Exactly solvable pieces for the spin-1 Heisenberg model on a partly bond-decorated trellis lattice, J = (1/3, 1/4, 1)

Spins 1 sit on the infinite trellis lattice with an extra site on each bond of one kind. Its 2D cell has three sites (A1, A2, B), and A1(1,0) is A1 shifted by (1,0) cells. Each cell's six bonds form three symmetry classes:
class 1, J₁ = 1/3: A1–A1(1,0), A2–A2(1,0) (original bonds, making chains)
class 2, J₂ = 1/4: A1–A2, A1–A2(1,0) (original bonds, making chains)
class 3, J₃ = 1: A1–B(0,1), A2–B (making three-site paths)
H = Σ J Sᵢ·Sⱼ counts each bond once, with ħ = 1. Bound the ground-state energy per site, e.

Decimal bounds are rounded outwards (lower ones down, upper ones up). Gaps and percentages come from the printed numbers.

Let cₖ be the mean of ⟨S·S⟩ over class k. The classes have 2/3, 2/3 and 2/3 bonds per site, so e = (2/9)c₁ + (1/6)c₂ + (2/3)c₃. An operator inequality on a small piece, averaged over its symmetry copies, constrains c₁, c₂ and c₃ in any state. Minimizing e under such constraints gives a lower bound. A piece's sites are numbered as listed, and a sum of spins shares its letter with its quantum number.

Single bonds allow −2 ≤ c₁, c₂, c₃ ≤ 1, so e ≥ −19/9, with the optimum c = (−2, −2, −2).

Stars.
(a) On the two-arm star {B, A2, A1(0,−1)}, K = S₂+S₃ and T = S₁+K give S₁·K = (1/2)T(T+1) − (1/2)K(K+1) − 1, with minimum −3 at (K, T) = (2, 1) (next −2 at (1, 0), then −1 at (1, 1) and (2, 2)). Its two bonds of class 3 give 2c₃ ≥ −3, which the last optimum's −4 violates.
(b) On the four-arm star {A1, A2, A1(1,0), A1(−1,0), B(0,1)}, K = S₂+S₃+S₄+S₅ and T = S₁+K give S₁·K = (1/2)T(T+1) − (1/2)K(K+1) − 1, with minimum −5 at (K, T) = (4, 3) (next −4 at (3, 2), then −3 at (2, 1)). Its bonds 1–3, 1–4 (class 1), 1–2 (class 2) and 1–5 (class 3) give 2c₁ + c₂ + c₃ ≥ −5, which the last optimum's −8 violates.
(c) On the five-arm star {A1, A2, A1(1,0), A1(−1,0), A2(1,0), B(0,1)}, K = S₂+…+S₆ and T = S₁+K give S₁·K = (1/2)T(T+1) − (1/2)K(K+1) − 1, with minimum −6 at (K, T) = (5, 4) (next −5 at (4, 3), then −4 at (3, 2)). Its bonds 1–3, 1–4 (class 1), 1–2, 1–5 (class 2) and 1–6 (class 3) give 2c₁ + 2c₂ + c₃ ≥ −6, which the last optimum's −10 violates.
By (a), (b) and (c), e = (5/18)(2c₃) + (1/18)(2c₁ + c₂ + c₃) + (1/18)(2c₁ + 2c₂ + c₃) ≥ −5/6 − 5/18 − 1/3 = −13/9, now at c = (−5/4, −1, −3/2).

Simplices.
(d) On the triangle {A1, A2, A2(1,0)}, T = S₁+S₂+S₃ gives S₁·S₂ + S₁·S₃ + S₂·S₃ = (1/2)T(T+1) − 3, with minimum −3 at T = 0 (next −2 at 1, then 0 at 2). Its bonds 2–3 (class 1) and 1–2, 1–3 (class 2) give c₁ + 2c₂ ≥ −3, which the last optimum's −13/4 violates.
The new optimum also rests on a piece of an earlier kind.
(e) On the three-arm star {A1, A1(1,0), A1(−1,0), B(0,1)}, K = S₂+S₃+S₄ and T = S₁+K give S₁·K = (1/2)T(T+1) − (1/2)K(K+1) − 1, with minimum −4 at (K, T) = (3, 2) (next −3 at (2, 1), then −2 at (1, 0)). Its bonds 1–2, 1–3 (class 1) and 1–4 (class 3) give 2c₁ + c₃ ≥ −4, which the last optimum's −4 just meets.
By (a), (e) and (d), e = (43/144)(2c₃) + (5/72)(2c₁ + c₃) + (1/12)(c₁ + 2c₂) ≥ −43/48 − 5/18 − 1/4 = −205/144, now at c = (−5/4, −7/8, −3/2).

Complete multipartite pieces gain nothing, as c = (−5/4, −7/8, −3/2) still satisfies the one inequality kept for these pieces: 2c₁ + 2c₂ ≥ −6, from equal weights on the square {A1, A2, A1(−1,0), A2(1,0)} (opposite corners first).

Pieces with weighted inner bonds.
(f) On the 5-site piece {A1, A1(1,0), B(0,1), A2, A1(−1,0)}, K = S₄+S₅, L = S₂+S₃+K and T = S₁+L give 2S₁·L + S₄·S₅ = T(T+1) − L(L+1) + (1/2)K(K+1) − 4, with minimum −9 at (K, L, T) = (1, 3, 2) and (2, 4, 3) (next −8 at (0, 2, 1)). Its bonds 1–2, 1–5 (class 1), 1–4, 4–5 (class 2) and 1–3 (class 3), counted with their weights, give 4c₁ + 3c₂ + 2c₃ ≥ −9, which the last optimum's −85/8 violates.
By (a) and (f), e = (5/18)(2c₃) + (1/18)(4c₁ + 3c₂ + 2c₃) ≥ −5/6 − 1/2 = −4/3, now at c = (−5/4, −1/3, −3/2).

Trial states give upper bounds.
Point the spins in a plane, with A1 at 0°, A2 at 100°, B at 280°, and turn them by 160° and 260° per cell along the two axes. Then c₁ = cos 160°, c₂ = cos 100° and c₃ = cos 180°, so e ≤ −0.9044.
Put B down and A1 and A2 up, reversing with each step along the first axis. Then 2 of 2, 1 of 2 and 2 of 2 bonds are antiparallel, so c = (−1, 0, −1) and e ≤ −8/9 < −0.8888.
On each antiparallel bond of class 3, with i up and j down, now apply exp(−2iθ SˣᵢSʸⱼ), and write s = sin θ, u = cos θ. These gates commute, and a partner of spin S shortens a site's mean spin by u^(2S). Summing 2S over a site's partners gives m = 2 (A1, A2) and 4 (B). With g = uᵐ⁻¹, a gated bond's ⟨S·S⟩ is multiplied by gᵢgⱼ + s(gᵢ + gⱼ), and any other's by u^(2S) for each partner that its ends don't share:
  c₁ = −u⁴
  c₂ = 0
  c₃ = −u⁴ − su − su³
At s = 0.3, c ≈ (−0.8281, 0, −1.3747) and e ≤ −1.1004.
Or isolate the two-arm star {B(0,1), A1, A2(0,1)}, repeated in every cell. Rotation-averaged ground states make all other bonds vanish. On {B(0,1), A1, A2(0,1)}, the levels are those of (a). So e ≤ (−3)/3 = −1.

Each row keeps the pieces above it, except in the last column. Gaps run from the exact fractions above to the −1.1004 of the gated state, relative to its magnitude.
pieces added | inequalities kept for these pieces (the strongest for each left side) | e ≥ | gap | e ≥ from these and single bonds
single bonds | 6 | −2.1112 | 92% | −2.1112
stars | 14 | −1.4445 | 31% | −1.4445
simplices | 1 | −1.4237 | 29% | −1.8612
complete multipartite pieces | 1 | −1.4237 | 29% | −1.9445
pieces with weighted inner bonds | 54 | −1.3334 | 21% | −1.6112
The last column also rests on:
  for simplices, e = (5/36)c₁ + (2/3)c₃ + (1/12)(c₁ + 2c₂) ≥ −5/18 − 4/3 − 1/4 = −67/36
  for complete multipartite pieces, e = (1/18)c₁ + (2/3)c₃ + (1/12)(2c₁ + 2c₂) ≥ −1/9 − 4/3 − 1/2 = −35/18
  for pieces with weighted inner bonds, e = (5/9)c₃ + (1/18)(4c₁ + 3c₂ + 2c₃) ≥ −10/9 − 1/2 = −29/18
Of the inequalities kept in all rows together, 63 aren't printed above, as no bound in the table needs them.

So −1.3334 ≤ e ≤ −1.1004. The gated state leaves slack 0.2506 in (a) and 2.9382 in (f). Multiplied by 5/18 and 1/18, that is 30% and 70% of the gap of 0.2330. With e ≤ −1.1004, single bonds and the lettered inequalities force c₁ ≥ −1.460; −1.500 ≤ c₃ ≤ −1.080. Separable pairs have c₃ ≥ −1, so there are entangled bonds in class 3.

Varying J₁ alone also uses:
  c₁ + 4c₂ + 2c₃ ≥ −7, from weights 2 (1–2, 1–3, 1–4) and 1 (3–4) on the tailed triangle {A1, B(0,1), A2, A2(1,0)}
  4c₁ + 6c₂ + 2c₃ ≥ −10, from weights 2 (1–2, 1–3, 1–4, 1–5, 1–6) and 1 (3–4, 5–6) on the 6-site piece {A1, B(0,1), A2, A1(−1,0), A1(1,0), A2(1,0)}
The bound is then a broken line:
J₁ | optimal c | e ≥
0 to 1/16 | (1, −5/4, −3/2) | −29/24 + (2/3)J₁
1/16 to 1/6 | (−2/5, −9/10, −3/2) | −23/20 − (4/15)J₁
1/6 to 2 | (−5/4, −1/3, −3/2) | −19/18 − (5/6)J₁